Slicing a valley into transverse oscillators

(a) A particle in two dimensions has H = −∇² + V with V = 3x⁴ + (x⁴ + 3)²y² (ħ²/2m = 1). E₀ is its lowest energy. Bound E₀ from below by solving for y at fixed x, and from above by a trial state.
(b) As in (a), with V = 3x⁴ + (3x⁴ + 3)²y².

Bounds are rounded outwards (lower ones down, upper ones up). Gaps and percentages come from the rounded numbers as printed.

(a) At fixed x the y oscillator has energy at least x⁴ + 3. So E₀ is at least the lowest level of a particle on the line, for which now V = 4x⁴ + 3. Its ground state is even, so work on x > 0. For real W(x), integrating ‖ψ′ + Wψ‖² by parts gives H = A†A + U, with A = d/dx + W and U = V + W′ − W² (W(0) = 0 leaves no boundary term). As A†A ≥ 0, E₀ ≥ inf U, and a number lies under U if the difference can be written with no negative term.

With W = ax, U = 4x⁴ − a²x² + a + 3, and inf U is largest near a = 1.59. For W = 3x/2,
  W′ = 3/2 and W² = 9x²/4
  U = 4x⁴ − 9x²/4 + 9/2
  U − 25/6 = 4x⁴ − 9x²/4 + 1/3 = 4(x² − 9/32)² + 13/768 ≥ 0
so E₀ ≥ 25/6 > 4.166.

With W = bx² + ax, U = (4 − b²)x⁴ − 2abx³ − a²x² + 2bx + a + 3, and inf U is largest near a = 1.50 and b = 0.707. For W = 3x²/4 + 3x/2,
  W′ = 3x/2 + 3/2 and W² = 9x⁴/16 + 9x³/4 + 9x²/4
  U = 55x⁴/16 − 9x³/4 − 9x²/4 + 3x/2 + 9/2
  U − 4581/1024 = 55x⁴/16 − 9x³/4 − 9x²/4 + 3x/2 + 27/1024 = (x − 3/4)²(55x²/16 + 93x/32 + 1/256) + (11/64)(x − 3/8)² ≥ 0
so E₀ ≥ 4581/1024 > 4.473.

Upper bound, in the plane. Under ψ², let x and y be independent Gaussians with variances α and β, and means 0. The Gaussian has ⟨H⟩ = 1/(4α) + 1/(4β) + 9α² + β(105α⁴ + 18α² + 9), and α = 1/5 and β = 3/20 give E₀ ≤ 5/4 + 5/3 + 9/25 + 927/625 = 35699/7500 < 4.760.

So 4.473 ≤ E₀ ≤ 4.760, a gap of 6.1% of the zero-point energy. Numerically (uncertified) E₀ ≈ 4.6917. On the same scale the lower bounds 4.166 and 4.473 miss it by 11% and 4.7%, and the upper by 1.5%. The problem on the line has its level near 4.6832, so slicing causes 3.9% of the best lower bound's miss.

(b) At fixed x the y oscillator has energy at least 3x⁴ + 3. So E₀ is at least the lowest level of a particle on the line, for which now V = 6x⁴ + 3.

With W = ax, U = 6x⁴ − a²x² + a + 3, and inf U is largest near a = 1.82. For W = 2x,
  W′ = 2 and W² = 4x²
  U = 6x⁴ − 4x² + 5
  U − 13/3 = 6x⁴ − 4x² + 2/3 = 6(x² − 1/3)² ≥ 0
so E₀ ≥ 13/3 > 4.33.

With W = bx² + ax, U = (6 − b²)x⁴ − 2abx³ − a²x² + 2bx + a + 3, and inf U is largest near a = 1.72 and b = 0.866. For W = 7x²/8 + 27x/16,
  W′ = 7x/4 + 27/16 and W² = 49x⁴/64 + 189x³/64 + 729x²/256
  U = 335x⁴/64 − 189x³/64 − 729x²/256 + 7x/4 + 75/16
  U − 75/16 = 335x⁴/64 − 189x³/64 − 729x²/256 + 7x/4 = x(x − 2/3)²(335x/64 + 63/16) + 17x³/192 + 175x²/2304 ≥ 0
so E₀ ≥ 75/16 > 4.68.

Upper bound, in the plane. The Gaussian has ⟨H⟩ = 1/(4α) + 1/(4β) + 9α² + β(945α⁴ + 54α² + 9), and α = 1/6 and β = 1/6 give E₀ ≤ 3/2 + 3/2 + 1/4 + 539/288 = 1475/288 < 5.13.

So 4.68 ≤ E₀ ≤ 5.13, a gap of 9.1% of the zero-point energy. Numerically (uncertified) E₀ ≈ 4.960. On the same scale the lower bounds 4.33 and 4.68 miss it by 13% and 5.6%, and the upper by 3.4%. The problem on the line has its level near 4.927, so slicing causes 12% of the best lower bound's miss.